Ground state of 27 particles with the Coulomb repulsion 1/r in a hard-walled disc

27 identical classical particles are confined to the disc ρ ≤ 1 in 2 dimensions. Each of the 351 pairs adds v = 1/r, with r the straight-line distance. Enclose the lowest energy E₀ over all configurations.

Bounds, including the cost of any other n, are rounded outwards (lower ones down, upper ones up). Gaps come from the printed bounds.

The tangent in r² at r = 1.44 gives v ≥ 1.0416 − 0.16745r² (rounded outwards). All points lie in a ball of squared radius 1, so Σ_pairs r² ≤ 729, and E₀ ≥ 243. A regular 27-gon at ρ = 1 has the distances 0.232, 0.461, 0.684, 0.898, 1.099, 1.286, 1.455, 1.604, 1.732, 1.836, 1.916, 1.97, 1.997. Unrounded, they give v = 4.31, 2.17, 1.46, 1.11, 0.910, 0.778, 0.687, 0.623, 0.577, 0.545, 0.522, 0.508, 0.501, so E₀ ≤ 397.0.

The best of 600 numerical descents (no symmetry), with its particles grouped by ρ, and with distances and energies from the unrounded positions:
particles | ρ | azimuths φ (°) | nearest r | Σv within
5 | 0.458 | 9 81 153 225 297 | 0.539 | 15.0172
22 | 1 | 0 16 33 49 65 82 98 115 131 147 164 180 196 213 229 246 262 278 295 311 327 344 | 0.284 | 247.7640
Pairs between rows add 116.5722. The total, verified and rounded up, gives E₀ ≤ 379.354.

Let K(x, x′) = Σ_m K_m(ρ, ρ′) cos m(φ − φ′). If each K_m is a positive semidefinite form in a few functions of ρ, then Σ_ij K, with i = j included, is a sum of squares. Subtracting it and sharing the one-body terms among the pairs gives E₀ ≥ 351 min [v − 2K(x, x′) + W(x) + W(x′)] with W = −K(x, x)/26. With functions adapted to the trial configuration above, a semidefinite program picks K at sampled positions, and the minimum is then bounded rigorously on small cells that cover all positions. Its dual, the relaxed optimum, is a pair distribution that no configuration need have. The table gives its (uncertified) particle count and mean ρ in zones cut midway between the rows above. Gaps are relative to 27a|v′(a)| = 95.1, with a = 0.284 the median nearest distance.
functions for m = 0, 1, … | relaxed optimum | lower bound | gap | seconds
3 2 2 1 1 | 0.02 at 0.38, 26.98 at 1 | 326.8 | 55% | 4.0
5 3 2 2 2 1 1 1 1 | 3.16 at 0.4, 23.84 at 1 | 363.0 | 17% | 4.4
6 5 4 4 3 3 2 2 1 1 1 1 1 | 4.27 at 0.43, 22.73 at 1 | 375.51 | 4.0% | 4.7
8 7 6 6 5 5 4 4 3 3 3 2 2 2 1 1 1 1 1 | 5.07 at 0.46, 21.93 at 1 | 379.181 | 0.18% | 11
11 9 9 8 8 7 7 6 6 5 5 5 4 4 3 3 3 2 2 2 2 1 1 1 1 1 | 5.17 at 0.47, 21.83 at 1 | 379.271 | 0.087% | 13

A harmonic costs nothing on a thin ring where its own sum vanishes. On the trial's largest row, the unrounded angles give Σ_ij cos m(φ − φ′) = 0, 0, 0, 0, 0.01, 0, 1×10⁻⁸, 0, 0, 7×10⁻⁶, 0, 2×10⁻⁵, 0, 0 for m = 1 to 14. Most of the best kernel's gap of 0.083 is lost in passing from sampled positions to whole cells.

The number n of particles with ρ < 0.71875 is 5 in the trial and 5.17 in the best kernel's relaxed optimum. Once n is fixed, pairs with two, one or no particles there can have separate minima. For n = 5 a new kernel gives 10 × 1.020968 + 110 × 1.081587 + 231 × 1.082755 ≥ 379.300. One more kernel is made for n = 0 to 4 together and one for n = 6 to 27 together (45 s in all), and each n takes the best bound from any kernel, the earlier ones included:
n | E, at least
0 to 2 | 381.789
3 | 381.101
4 | 380.080
5 | 379.300
6 | 379.555
7 | 380.251
8 to 27 | 380.929
Every ground state thus has n = 5, and any other n costs at least 0.2 more. In all, 379.300 ≤ E₀ ≤ 379.354, a gap of 0.057% against the tangent's 143%.